Lowest energy at 4 flux quanta per cell in a hexagonal lattice with plane group p6

A spinless charge in the infinite plane has H = (−i∇ − A)² + V, with

V = −0.2 C₁ − 0.3 C₂ − 0.3 C₃
C₁ = cos(2x − y) + cos(x − 2y) + cos(x + y)
C₂ = cos 2x + cos 2y + cos(2x − 2y)
C₃ = cos(3x − 2y) + cos(2x + y) + cos(x − 3y)

The coordinates are the phases bᵢ·r of the cell's reciprocal basis, so ∇² = ∂x² + ∂x∂y + ∂y², with energies in units of ħ²b₁²/2m. Reciprocal vectors G = (h, j) have integer entries, and |G|² = h² + hj + j². Lengths are in units of 1/b₁. The field B = curl A is uniform, and B times the cell's area is 2π × 4. Bound the bottom E₀ of the spectrum.

Bounds are rounded outwards (lower ones down, upper ones up) unless marked ≈, and the factors exp(−X/2) and √(1 − exp(−X)) below are rounded up. Percentages come from the printed numbers.

The cell's area is 4π²/√0.75, so B ≈ 0.55133, and without V the Landau levels are (2n + 1)B. Term by term, V ≥ v = −(0.2×3 + 0.3×3 + 0.3×3) = −2.4. Hence E₀ ≥ B + v ≥ −1.849. By the diamagnetic inequality, E₀ is also at least its value with no field, which plane waves put above −0.100. To mix the two, let K = (−i∇ − A)² ≥ B and write H = 0.3K + (0.7K + V). The bracket is at least the bottom of −0.7∇² + V, which plane waves put above −0.198. So E₀ ≥ 0.3B − 0.198 ≥ −0.033, better than either.

Let P project on the lowest Landau level. It turns a wave exp(iG·r) into exp(−X/2) times a unitary, with X = |G|²/2B. These are the waves of V and V²:

wave | G² | sum of coefficients' sizes ≤ | X | exp(−X/2) ≤
C₁ | 3 | 3 | 2.72 | 0.257
C₂ | 4 | 3 | 3.628 | 0.164
C₃ | 7 | 3 | 6.35 | 0.042
C₄ = cos x + cos y + cos(x − y) | 1 | 3 | 0.907 | 0.636
C₅ = cos(3x − y) + cos(2x − 3y) + cos(x + 2y) | 7 | 3 | 6.35 | 0.042
C₆ = cos 3x + cos 3y + cos(3x − 3y) | 9 | 3 | 8.16 | 0.017
C₇ = cos(4x − 2y) + cos(2x − 4y) + cos(2x + 2y) | 12 | 3 | 10.9 | 0.005
C₈ = cos(4x − y) + cos(3x − 4y) + cos(x + 3y) | 13 | 3 | 11.8 | 0.003
C₉ = cos(4x − 3y) + cos(3x + y) + cos(x − 4y) | 13 | 3 | 11.8 | 0.003
C₁₀ = cos 4x + cos 4y + cos(4x − 4y) | 16 | 3 | 14.5 | 0.001
C₁₁ = cos(5x − 2y) + cos(3x − 5y) + cos(2x + 3y) | 19 | 3 | 17.2 | 0.001
C₁₂ = cos(5x − 3y) + cos(3x + 2y) + cos(2x − 5y) | 19 | 3 | 17.2 | 0.001
C₁₃ = cos(5x − y) + cos(4x − 5y) + cos(x + 4y) | 21 | 3 | 19.0 | 0.001
C₁₄ = cos(5x − 4y) + cos(4x + y) + cos(x − 5y) | 21 | 3 | 19.0 | 0.001
C₁₅ = cos(6x − 4y) + cos(4x + 2y) + cos(2x − 6y) | 28 | 3 | 25.4 | 0.001

So ‖PVP‖ ≤ 0.6×0.257 + 0.9×0.164 + 0.9×0.042 = 0.3396. Each wave leaks out of the level with amplitude √(1 − exp(−X)), so the squared coupling to higher levels is at most (0.6×0.967 + 0.9×0.987 + 0.9×1)² ≤ 5.61. It's also at most ‖PV²P‖, and
V² = 0.33 + 0.13 C₁ + 0.15 C₂ + 0.15 C₃ + 0.27 C₄ + 0.12 C₅ + 0.13 C₆ + 0.11 C₇ + 0.21 C₈ + 0.06 C₉ + 0.105 C₁₀ + 0.09 C₁₁ + 0.06 C₁₂ + 0.09 C₁₃ + 0.09 C₁₄ + 0.045 C₁₅
makes that at most 0.33 + 0.39×0.257 + 0.45×0.164 + 0.45×0.042 + 0.81×0.636 + 0.36×0.042 + 0.39×0.017 + 0.33×0.005 + 0.63×0.003 + 0.18×0.003 + 0.315×0.001 + 0.27×0.001 + 0.18×0.001 + 0.27×0.001 + 0.27×0.001 + 0.135×0.001 ≤ 1.07. The two blocks of H are at least B − 0.3396 ≥ 0.2117 and 3B + v ≥ −0.7461. The 2×2 matrix with that diagonal and squared coupling 1.07 gives E₀ ≥ −1.408, which is no improvement. From above, the level's Gaussian state damps each wave by exp(−X). Centred at (0, 0)π, where C₁ ≈ 3.00, C₂ ≈ 3.00 and C₃ ≈ 3.00, it gives E₀ ≤ 0.487.

The unitaries for (1, 0) and (0, 1) commute up to exp(±2πi × 1/4), so they reduce to 4×4 clock and shift matrices, times phases exp(iθ₁) and exp(iθ₂). Now let P keep N levels. At each θ, Ritz's method gives an upper bound. Any E < (2N + 1)B + v is a lower one if no eigenvalue falls below it on subtracting [PV²P − (PVP)²]/[(2N + 1)B + v − E] (Schur). The best state's energy is stationary in θ, so a grid of half-spacing δ misses it by at most ½Σ|V(G)|(|h| + |j|)²δ² ≈ 13.3δ², an allowance that the lower bounds include.

N | (2N + 1)B + v | E₀ ≥ | E₀ ≤ | width/(B − E₀) | allowance for θ | time
1 | −0.75 | −1.194 | 0.448 | 483% | 0.025 | 0.3 s
2 | 0.36 | −0.543 | 0.432 | 287% | 0.025 | 0.4 s
4 | 2.56 | 0.061 | 0.299 | 70% | 0.0028 | 3.7 s
8 | 6.97 | 0.200 | 0.228 | 8.2% | 0.0028 | 6.1 s
20 | 20.20 | 0.2087 | 0.2116 | 0.85% | 0.0028 | 17 s

So 0.2087 ≤ E₀ ≤ 0.2116, and the lattice lowers the energy by between 0.3397 and 0.3427. The table's percentages take B − E₀ as 0.3397. At other fields:

flux quanta | B | E₀ | B − E₀
0 | 0 | [−0.100, −0.099] | [0.099, 0.100]
2 | 0.2757 | [0.063, 0.079] | [0.196, 0.213]
4 | 0.55133 | [0.2087, 0.2116] | [0.3397, 0.3427]
8 | 1.1027 | [0.488, 0.490] | [0.612, 0.615]